Testing the textbook uncertainty estimate for a linear-plus-cubic potential in three dimensions

(a) A particle in three dimensions has H = −∇² + V with V = 4r³ − 4r (ħ²/2m = 1). E₀ is its lowest energy. The kinetic energy here is at least ⟨1/r⟩². Let C be the minimum over s > 0 of F = 1/s² + V(s). Prove or refute the claim E₀ ≥ C.
(b) E₀ is its lowest energy with angular momentum ℓ = 1. The kinetic energy here is at least 4⟨1/r⟩². Let C be the minimum over s > 0 of F = 4/s² + V(s). The rest is as in (a).
(c) E₀ is its lowest energy with angular momentum ℓ = 2. The kinetic energy here is at least 9⟨1/r⟩². Let C be the minimum over s > 0 of F = 9/s² + V(s). The rest is as in (a).

Bounds, including those on C, are rounded outwards (lower ones down, upper ones up). Gaps and percentages come from the rounded numbers as printed.

(a) The ground state has no node, so work among radial states. Here ∇²ψ = ψ″ + 2ψ′/r, with weight r².

Jensen's inequality would settle it if V were convex in 1/r, but −4r is concave in it. Here F = 4s³ − 4s + 1/s², and
  s²(F − 2/5) = 4s⁵ − 4s³ − 2s²/5 + 1 = (s − 4/5)²(4s³ + 32s²/5 + 92s/25 + 49/125) + (s − 108/125)² + 41/15625 ≥ 0
while F(4/5) = 256/125 − 16/5 + 25/16 = 821/2000 < 0.42. So C is at most that, and at least 2/5 = 0.4.

For real W(r), integrating ‖ψ′ + Wψ‖² by parts gives H = A†A + U, with A = d/dr + W and U = V + div W − W², where div W = W′ + 2W/r (it is enough to treat ψ that vanish near r = 0). As A†A ≥ 0, E₀ ≥ inf U, and a number lies under U if the difference can be written with no negative term. With W = ar, U = 4r³ − a²r² − 4r + 3a, and inf U is largest near a = 1.81. For W = 2r,
  div W = 6 and W² = 4r²
  U = 4r³ − 4r² − 4r + 6
  U − 2 = 4r³ − 4r² − 4r + 4 = (r − 1)²(4r + 4) ≥ 0
so E₀ ≥ 2. That exceeds C, so the claim is true here.

Upper bound. The mean energy of any trial state is at least E₀. The state ψ = e^(−a²r²/2) has ⟨rⁿ⁺²⟩/⟨rⁿ⟩ = (n + 3)/(2a²) and ⟨r⟩ = 2/(√π·a), and kinetic energy 3a²/2. So ⟨H⟩ = 3a²/2 + 16/(√π·a³) − 8/(√π·a), which has a minimum near a = 1.43, and a = 7/5 gives E₀ ≤ 147/50 + 2000/(343√π) − 40/(7√π) < 3.01.

So 2.00 ≤ E₀ ≤ 3.01, a gap of 23% of the zero-point energy (4.47). Numerically (uncertified) E₀ ≈ 2.931. On the same scale the lower bound misses it by 21%, and the upper by 1.8%. C ≈ 0.410 lies below the numerical E₀ by 56% of that scale.

(b) Writing ψ = rYf(r), with Y a spherical harmonic, makes f a radial function in 5 dimensions, with ∇²f = f″ + 4f′/r and weight r⁴.

Jensen's inequality would settle it if V were convex in 1/r, but −4r is concave in it. Here F = 4s³ − 4s + 4/s², and
  s²(F − 4) = 4s⁵ − 4s³ − 4s² + 4 = (s − 1)²(4s³ + 8s² + 8s + 4) ≥ 0
while F(1) = 4 − 4 + 4 = 4. So C is exactly that.

For real W(r), integrating ‖f′ + Wf‖² by parts gives H = A†A + U, with A = d/dr + W and U = V + div W − W², where div W = W′ + 4W/r (it is enough to treat f that vanish near r = 0). With W = ar, U = 4r³ − a²r² − 4r + 5a, and inf U is largest near a = 2.15. For W = 2r,
  div W = 10 and W² = 4r²
  U = 4r³ − 4r² − 4r + 10
  U − 6 = 4r³ − 4r² − 4r + 4 = (r − 1)²(4r + 4) ≥ 0
so E₀ ≥ 6. That exceeds C, so the claim is true here.

Upper bound. The state f = e^(−a²r²/2) has ⟨rⁿ⁺²⟩/⟨rⁿ⟩ = (n + 5)/(2a²) and ⟨r⟩ = 8/(3√π·a), and kinetic energy 5a²/2. So ⟨H⟩ = 5a²/2 + 32/(√π·a³) − 32/(3√π·a), which has a minimum near a = 1.52, and a = 3/2 gives E₀ ≤ 45/8 + 256/(27√π) − 64/(9√π) = 45/8 + 64/(27√π) < 6.963.

So 6.000 ≤ E₀ ≤ 6.963, a gap of 11% of the height above the bottom of the well (8.43). Numerically (uncertified) E₀ ≈ 6.8949. On the same scale the lower bound misses it by 11%, and the upper by 0.81%. C = 4 lies below the numerical E₀ by 34% of that scale.

(c) Writing ψ = r²Yf(r), with Y a spherical harmonic, makes f a radial function in 7 dimensions, with ∇²f = f″ + 6f′/r and weight r⁶.

Jensen's inequality would settle it if V were convex in 1/r, but −4r is concave in it. Here F = 4s³ − 4s + 9/s², and
  s²(F − 49/6) = 4s⁵ − 4s³ − 49s²/6 + 9 = s(s − 7/6)²(4s² + 28s/3 + 37/3) + (427/54)(s − 259/244)² + 4769/52704 ≥ 0
while F(6/5) = 864/125 − 24/5 + 25/4 = 4181/500 < 8.37. So C is at most that, and at least 49/6 > 8.16.

For real W(r), integrating ‖f′ + Wf‖² by parts gives H = A†A + U, with A = d/dr + W and U = V + div W − W², where div W = W′ + 6W/r (it is enough to treat f that vanish near r = 0). With W = ar, U = 4r³ − a²r² − 4r + 7a, and inf U is largest near a = 2.37. For W = 5r/2,
  div W = 35/2 and W² = 25r²/4
  U = 4r³ − 25r²/4 − 4r + 35/2
  U − 21/2 = 4r³ − 25r²/4 − 4r + 7 = (r − 4/3)²(4r + 17/12) + 3(r − 11/9)² ≥ 0
so E₀ ≥ 21/2 = 10.5. That exceeds C, so the claim is true here.

Upper bound. The state f = e^(−a²r²/2) has ⟨rⁿ⁺²⟩/⟨rⁿ⟩ = (n + 7)/(2a²) and ⟨r⟩ = 16/(5√π·a), and kinetic energy 7a²/2. So ⟨H⟩ = 7a²/2 + 256/(5√π·a³) − 64/(5√π·a), which has a minimum near a = 1.58, and a = 8/5 gives E₀ ≤ 224/25 + 25/(2√π) − 8/√π = 224/25 + 9/(2√π) < 11.50.

So 10.50 ≤ E₀ ≤ 11.50, a gap of 7.7% of the height above the bottom of the well (13.0). Numerically (uncertified) E₀ ≈ 11.430. On the same scale the lower bound misses it by 7.2%, and the upper by 0.54%. C ≈ 8.289 lies below the numerical E₀ by 24% of that scale.